Quantum free energy of a crystal with the simple cubic structure at T = 1/4

An infinite crystal has lattice vectors (1, 0, 0), (0, 1, 0) and (0, 0, 1), with A of mass 1 at (0, 0, 0). Each pair along a unit vector n has energy ½κ(n·(u − u′))² in its displacements, with κ = 3 at distance 1 and κ = 1 at distance √2. With ħ and Boltzmann's constant 1, bound W, the excess of the quantum over the classical free energy per mode.

Bounds are rounded outwards (lower ones down, upper ones up), and the gaps between them come from the printed numbers.

W is the mean of g = T ln(sinh y/y), y = 2√x, over the eigenvalues x = ω² of D, the matrix of force constants. As a sum of T ln(1 + x/ν²) over Matsubara frequencies ν, g(x) has derivatives of alternating sign. Since (a − b)² ≤ 2a² + 2b² for each spring, x is at most twice the highest ω² of one atom with the rest clamped, so x ≤ 20.

Each site has six springs of 3 and twelve springs of 1, so its own block of D has eigenvalues 10, 10, 10 and it adds to tr D² 3×10² + 6×9 + 12×1 = 366.

For k = 0, 1, …, the moments mₖ = ⟨xᵏ⟩ begin 1, 10, 122, 1662, 24193, 367675, 5760383, 369440727/4. The means of (20 − x)xᵏ begin 10, 78, 778, 9047, 116185, 1593117.

A Gauss, Radau or Lobatto rule replaces the spectrum by a few weighted nodes with the same moments up to order K, fixing none, one or both ends of x's range as nodes. The others are the roots of a polynomial that is orthogonal under the weight which vanishes at those ends. The rule integrates a Hermite interpolant of g, whose remainder has one sign, so rules with a node at 0 give lower bounds and the others upper bounds.
K = 1: Lobatto gives (1/2) g(0) + (1/2) g(20), so W ≥ 0.757.
   Gauss gives g(10), so W ≤ 0.947.
K = 2: Radau gives (11/61) g(0) + (50/61) g(61/5), so W ≥ 0.891.
   Radau gives (50/61) g(39/5) + (11/61) g(20) ≈ 0.6501 + 0.2732, so W ≤ 0.924.
K = 3: Lobatto gives (212/1945) g(0) + 0.7800 g(389/39) + (217/1955) g(20) ≈ 0 + 0.737 + 0.168, so W ≥ 0.905.
   Gauss, from the roots of 11x² − 221x + 868, gives 0.5048 g(5.355) + 0.49515 g(14.736) ≈ 0.3032 + 0.6123, so W ≤ 0.916.
K = 4: Radau, from the roots of 868x² − 19583x + 94651, gives 0.04984 g(0) + 0.55926 g(7.0137) + 0.39090 g(15.547) ≈ 0 + 0.41056 + 0.50111, so W ≥ 0.9116.
   Radau, from the roots of 16x² − 281x + 947, gives 0.39858 g(4.5477) + 0.54989 g(13.015) + (89/1727) g(20) ≈ 0.2114 + 0.6249 + 0.0781, so W ≤ 0.9144.
K = 5: Lobatto, from the roots of 100382x² − 2023864x + 8543721, gives 0.03320 g(0) + 0.47566 g(6.0175) + 0.45853 g(14.144) + 0.03261 g(20) ≈ 0 + 0.3118 + 0.5515 + 0.0494, so W ≥ 0.9127.
   Gauss, from the roots of 9434x³ − 280776x² + 2393605x − 5360686, gives 0.2571 g(3.523) + 0.4705 g(9.826) + 0.2724 g(16.41) ≈ 0.1117 + 0.4400 + 0.3621, so W ≤ 0.9138.
K = 6: Radau, from the roots of 5360686x³ − 179449124x² + 1809166740x − 5216497459, gives 0.02073 g(0) + 0.364073 g(4.96857) + 0.414427 g(11.5508) + 0.2007655 g(16.95564) ≈ 0 + 0.206617 + 0.433866 + 0.272732, so W ≥ 0.91321.
   Radau, from the roots of 5673014x³ − 149395976x² + 1097859860x − 2072675741, gives 0.18217 g(2.9186) + 0.438180 g(8.25905) + 0.3600212 g(15.15682) + 0.0196295 g(20) ≈ 0.068034 + 0.362129 + 0.453702 + 0.029739, so W ≤ 0.91361.

Gaps are relative to the last row's midpoint, W ≈ 0.913, and some odd K are skipped.
K | W ≥ | W ≤ | gap/W
6 | 0.91321 | 0.91361 | 0.044%
7 | 0.91335 | 0.91352 | 0.019%
8 | 0.913422 | 0.913490 | 0.0074%
10 | 0.913455 | 0.913469 | 0.0015%
12 | 0.9134616 | 0.9134642 | 0.00028%
These rules and 12 exact moments took 0.2 s. The Wigner–Kirkwood series begins 5/3 − 122/45 + 8864/945 − 193544/4725 ≈ −32.63, with growing terms. At K = 8, knowing only x ≤ 40 gives W ≤ 0.913507, and having no ceiling W ≤ 0.913519, which multiply the gap by 1.3 and 1.4.

The derivatives of √x alternate too, so the K = 12 rules put the zero-point energy per mode at 1.52836 ≤ ⟨ω⟩/2 ≤ 1.52908.